Masses 1, 1 and 1 with charges 1, 1 and 2 in a 3D trap, at coupling 0.2

In the 3D continuum (ħ = 1), with no exchange symmetry imposed,
H = p₁²/2 + p₂²/2 + p₃²/2 + r₁²/2 + r₂²/2 + r₃² + 0.2/r₁₂ + 0.4/r₁₃ + 0.4/r₂₃.
Bound the lowest energy E.

Final and intermediate bounds are rounded outwards (lower ones down, upper ones up), with their coefficients rounded in the safe direction. Gaps come from the printed bounds.

1. No repulsion. Dropping the positive repulsion leaves independent oscillators, so E ≥ (3/2)(1 + 1 + √2) ≥ 5.121.

2. Tangents. By convexity in r², g/r ≥ 3g/(2d) − gr²/(2d³):
d = 1.8: 0.2/r₁₂ ≥ 0.1666 − 0.035r₁₂²/2
d = 1.7: 0.4/r₁₃ ≥ 0.3529 − 0.082r₁₃²/2
d = 1.7: 0.4/r₂₃ ≥ 0.3529 − 0.082r₂₃²/2
The potential is then at least 0.8724 + Σ Kᵢⱼrᵢ·rⱼ/2, with K = [0.883, 0.035, 0.082; 0.035, 0.883, 0.082; 0.082, 0.082, 1.836].

3. A sum of squares. For symmetric B and the mass matrix M, Σ ‖(∇ⱼ + (Br)ⱼ)ψ‖²/(2mⱼ) ≥ 0 says that the kinetic energy plus r·BM⁻¹Br/2 is at least (3/2)Σ Bᵢᵢ/mᵢ. B = [0.93, 0.02, 0.04; 0.02, 0.93, 0.04; 0.04, 0.04, 1.34] leaves
K − BM⁻¹B = [0.0161, −0.0038, −0.0096; −0.0038, 0.0161, −0.0096; −0.0096, −0.0096, 0.0372],
which is diagonally dominant, hence nonnegative. Dropping it, E ≥ 0.8724 + (3/2)(0.93 + 0.93 + 1.34) ≥ 5.672.

4. A Gaussian trial state. In exp(−r·Cr/20), ⟨pᵢ²⟩ = 0.15Cᵢᵢ, and each Cartesian component has the covariance 5C⁻¹. A component of rᵢⱼ has the variance σ² = 5(C⁻¹ᵢᵢ + C⁻¹ⱼⱼ − 2C⁻¹ᵢⱼ), and ⟨1/rᵢⱼ⟩ = √(2/π)/σ. Take C = [9, 0, 0; 0, 9, 0; 0, 0, 13], whose leading minors are 9, 81, 1053, with C⁻¹ = [117, 0, 0; 0, 117, 0; 0, 0, 81]/1053.
Kinetic energy: 0.075(9 + 9 + 13) = 2.325
Trap: (15/2)(117 + 117 + 2·81)/1053 ≤ 2.8206
Repulsion: √(421.2/π)·(0.2/√234 + 0.4/√198 + 0.4/√198) ≤ 0.8097
So E ≤ 2.325 + 2.8206 + 0.8097 ≤ 5.956.

Result: 5.672 ≤ E ≤ 5.956. The gap is 34.0% of the trial energy's rise above step 1, 0.835.

Second case. With no exchange symmetry imposed,
H = p₁²/2 + p₂²/2 + p₃²/2 + r₁²/2 + r₂²/2 + r₃² + 0.5/r₁₂ + 1/r₁₃ + 1/r₂₃.

1. No repulsion. As in the last case.

2. Tangents. By convexity in r², g/r ≥ 3g/(2d) − gr²/(2d³):
d = 2: 0.5/r₁₂ ≥ 0.375 − 0.063r₁₂²/2
d = 1.8: 1/r₁₃ ≥ 0.8333 − 0.172r₁₃²/2
d = 1.8: 1/r₂₃ ≥ 0.8333 − 0.172r₂₃²/2
The potential is then at least 2.0416 + Σ Kᵢⱼrᵢ·rⱼ/2, with K = [0.765, 0.063, 0.172; 0.063, 0.765, 0.172; 0.172, 0.172, 1.656].

3. A sum of squares. B = [0.86, 0.03, 0.08; 0.03, 0.86, 0.08; 0.08, 0.08, 1.28] leaves
K − BM⁻¹B = [0.0181, 0.005, −0.0016; 0.005, 0.0181, −0.0016; −0.0016, −0.0016, 0.0048],
which is diagonally dominant, hence nonnegative. Dropping it, E ≥ 2.0416 + (3/2)(0.86 + 0.86 + 1.28) ≥ 6.541.

4. A Gaussian trial state. Take C = [8, 0, 1; 0, 8, 1; 1, 1, 12], whose leading minors are 8, 64, 752, with C⁻¹ = [95, 1, −8; 1, 95, −8; −8, −8, 64]/752.
Kinetic energy: 0.075(8 + 8 + 12) = 2.1
Trap: (15/2)(95 + 95 + 2·64)/752 ≤ 3.1716
Repulsion: √(300.8/π)·(0.5/√188 + 1/√175 + 1/√175) ≤ 1.8362
So E ≤ 2.1 + 3.1716 + 1.8362 ≤ 7.108.

Result: 6.541 ≤ E ≤ 7.108. The gap is 28.5% of the trial energy's rise above step 1, 1.987.

Third case. With no exchange symmetry imposed,
H = p₁²/2 + p₂²/2 + p₃²/2 + r₁²/2 + r₂²/2 + r₃² + 1/r₁₂ + 2/r₁₃ + 2/r₂₃.

1. No repulsion. As in the last case.

2. Tangents. By convexity in r², g/r ≥ 3g/(2d) − gr²/(2d³):
d = 2: 1/r₁₂ ≥ 0.75 − 0.125r₁₂²/2
d = 2: 2/r₁₃ ≥ 1.5 − 0.25r₁₃²/2
d = 2: 2/r₂₃ ≥ 1.5 − 0.25r₂₃²/2
The potential is then at least 3.75 + Σ Kᵢⱼrᵢ·rⱼ/2, with K = [0.625, 0.125, 0.25; 0.125, 0.625, 0.25; 0.25, 0.25, 1.5].

3. A sum of squares. B = [0.77, 0.07, 0.12; 0.07, 0.77, 0.12; 0.12, 0.12, 1.2] leaves
K − BM⁻¹B = [0.0128, 0.0028, 0.0052; 0.0028, 0.0128, 0.0052; 0.0052, 0.0052, 0.0312],
which is diagonally dominant, hence nonnegative. Dropping it, E ≥ 3.75 + (3/2)(0.77 + 0.77 + 1.2) = 7.86.

4. A Gaussian trial state. Take C = [7, 1, 2; 1, 7, 2; 2, 2, 11], whose leading minors are 7, 48, 480, with C⁻¹ = [73, −7, −12; −7, 73, −12; −12, −12, 48]/480.
Kinetic energy: 0.075(7 + 7 + 11) = 1.875
Trap: (15/2)(73 + 73 + 2·48)/480 ≤ 3.7813
Repulsion: √(192/π)·(1/√160 + 2/√145 + 2/√145) ≤ 3.2150
So E ≤ 1.875 + 3.7813 + 3.2150 ≤ 8.872.

Result: 7.86 ≤ E ≤ 8.872. The gap is 27.0% of the trial energy's rise above step 1, 3.751.